Pairing of 14 active electrons in shells of a cubic grain: quasi-spin bounds

Above two frozen levels, the model keeps six levels at ε = 0, 2, 3, 5, 8, 9 (in model units), with room for Ω = 3, 3, 1, 6, 3, 3 time-reversed pairs. All 14 electrons are paired (seniority 0). With p_j pairs in level j, and S₊ = Σ S_j₊ creating a pair in any state,
H = 4 p₂ + 6 p₃ + 10 p₄ + 16 p₅ + 18 p₆ − G S₊S₋, G = 0.5.
Bound the lowest energy E in this sector.

Bounds are rounded outwards (lower ones down, upper ones up), and the terms that go into them to the safe side. Gaps come from the printed numbers, unless stated otherwise.

The levels are quasi-spins 3/2, 3/2, 1/2, 3, 3/2, 3/2, with S_j₊S_j₋ = p_j(Ω_j − p_j + 1). The Fermi sea p = (3, 3, 1, 0, 0, 0) gives E ≤ 18 − 0.5·(3·1 + 3·1 + 1·1) = 14.5. The total quasi-spin is ≤ 19/2, so its Casimir gives S₊S₋ ≤ 7·13 = 91 and E ≥ 18 − 0.5·91 = −27.5. The state φ that attains 91 fills each level to 7/19, and has energy (7/19)·180 − 45.5 ≤ 20.82.

Schur complement. The state φ draws 7 of 19 places without replacement, so its energy variance is (7·12/18)·[2424/19 − (180/19)²] ≤ 176.532. Orthogonal to φ the quasi-spin is ≤ 17/2, so S₊S₋ ≤ 6·12 and H ≥ 18 − 0.5·72 = −18. With φ's energy rounded down, the lower root of (20.815 − E)(−18 − E) = 176.532 gives E ≥ −22.12.

Pair vibrations (RPA). Close the lowest three levels, with seven pairs and energy 18. Let b = S_j₋/√Ω_j above and S_j₊/√Ω_j below. Then b†b is at most the number of excitations and [b, b†] ≤ 1, so Bogoliubov's sum of squares for true bosons, if stable, still bounds H from below. Give the bosons the coupling 0.2, and bound the other 0.3 of G by the Casimir. The modes solve
3/z + 3/(z − 4) + 1/(z − 6) + 6/(10 − z) + 3/(16 − z) + 3/(18 − z) = 1/0.2.
At z = 7.059 the left side is at most 0.42499 + 0.98072 + 0.94429 + 2.04013 + 0.33554 + 0.27420 < 1/0.2, so this chemical potential is stable, and the roots below that are ≤ 0.593, 4.838 and 7.059. Their shifts from the closed levels give the zero-point energy, so E ≥ 18 − (0.593 − 0) − (4.838 − 4) − (7.059 − 6) − 0.3·91 ≥ −11.79.

Two-level pieces. Write H as a sum of five pieces, each with one step of the spectrum and a share of G, so that E is at least the sum of their minima. With q pairs above level k, a piece is tridiagonal in q, for two quasi-spins that Perron–Frobenius makes maximal.
k | piece | quasi-spins | q | lowest ≥
1 | 4 q − 0.075 S₊S₋ | 3/2, 8 | 4 to 7 | 11.578
2 | 2 q − 0.095 S₊S₋ | 3, 13/2 | 1 to 7 | −1.478
3 | 4 q − 0.19 S₊S₋ | 7/2, 6 | 0 to 7 | −4.734
4 | 6 q − 0.135 S₊S₋ | 13/2, 3 | 0 to 6 | −7.583
5 | 2 q − 0.005 S₊S₋ | 8, 3/2 | 0 to 3 | −0.353
Piece 1 has diagonal (11.875, 15.2, 18.825, 22.75) and off-diagonal −0.075·(√180, √264, √210). Shifted by −11.578, its pivots are 0.297, 0.213, 0.272, 6.8 > 0.
Piece 2 has diagonal (0.195, 0.77, 1.725, 3.06, 4.775, 6.87, 9.345) and off-diagonal −0.095·(12, √330, √480, √540, √480, √294). Shifted by 1.478, its pivots are 1.67, 1.47, 1.18, 0.863, 0.603, 1.16, 8.5 > 0.
Piece 5 has diagonal (−0.35, 1.655, 3.68, 5.725) and off-diagonal −0.005·(√210, √264, √180). Shifted by 0.353, its pivots are 0.00300, 0.258, 4.01, 6.1 > 0.
Summing all five, E ≥ −2.57.

Barta. No off-diagonal element of H is positive, so E is at least the least local energy Hψ/ψ of any ψ > 0. With the amplitude Π x_j^p_j on each placement of the 7 pairs, Hψ/ψ = Σ 2ε_j p_j − G[7 + (Σ p_j/x_j)(Σ (Ω_j − p_j) x_j)]. For x = 1, 0.831, 0.73, 0.38, 0.263, 0.234, the five lowest of the 339 fillings p and the highest are
(0, 0, 0, 1, 3, 3): 112 − 0.5·(7 + 26.859·8.123) ≥ −0.59
(3, 3, 1, 0, 0, 0): 18 − 0.5·(7 + 7.98·3.771) ≥ −0.55
(3, 3, 0, 1, 0, 0): 22 − 0.5·(7 + 9.242·4.121) ≥ −0.55
(0, 0, 0, 6, 0, 1): 78 − 0.5·(7 + 20.063·7.48) ≥ −0.54
(3, 0, 0, 4, 0, 0): 40 − 0.5·(7 + 13.527·5.474) ≥ −0.53
(0, 3, 1, 0, 0, 3): 72 − 0.5·(7 + 17.801·6.069) ≥ 14.48
So E ≥ −0.59.

The projected BCS state (S₁₊ + 0.65 S₂₊ + 0.5 S₃₊ + 0.29 S₄₊ + 0.17 S₅₊ + 0.14 S₆₊)⁷|0⟩/7! has a squared norm of about 0.664, the t⁷ coefficient of (1 + t)³ (1 + 0.4225 t)³ (1 + 0.25 t) (1 + 0.0841 t)⁶ (1 + 0.0289 t)³ (1 + 0.0196 t)³. It has ⟨p⟩ ≈ 2.49, 1.98, 0.523, 1.51, 0.297, 0.206 and, from unrounded values, Σ 2ε_j⟨p_j⟩ ≤ 34.593 and ⟨S₊S₋⟩ ≥ 61.8516, so E ≤ 34.593 − 0.5·61.8516 ≤ 3.668. Barta's least and greatest local energies Hψ/ψ for a converged ψ > 0 (339 components, 20 ms) give 3.606 ≤ E ≤ 3.607, with ⟨p⟩ ≈ 2.49, 1.98, 0.519, 1.52, 0.282, 0.217. That upper bound is a gain of 10.893 on the sea, of which this projected state misses 0.56%.

The column G = 0.5 gives the gap from each lower bound above to 3.607, as a share of that gain. The other two use their own gains, and retuned, unrounded bounds.
method | G = 0.125 | G = 0.5 | G = 2 | time
Casimir | 5188% | 286% | 35% | <1 ms
Schur | 5787% | 236% | 12% | <1 ms
bosons | 8.4% | 141% | 22% | 0.2 s
two-level pieces | 263% | 57% | 2.3% | 0.1 s
Barta | 390% | 39% | 1.5% | 30 ms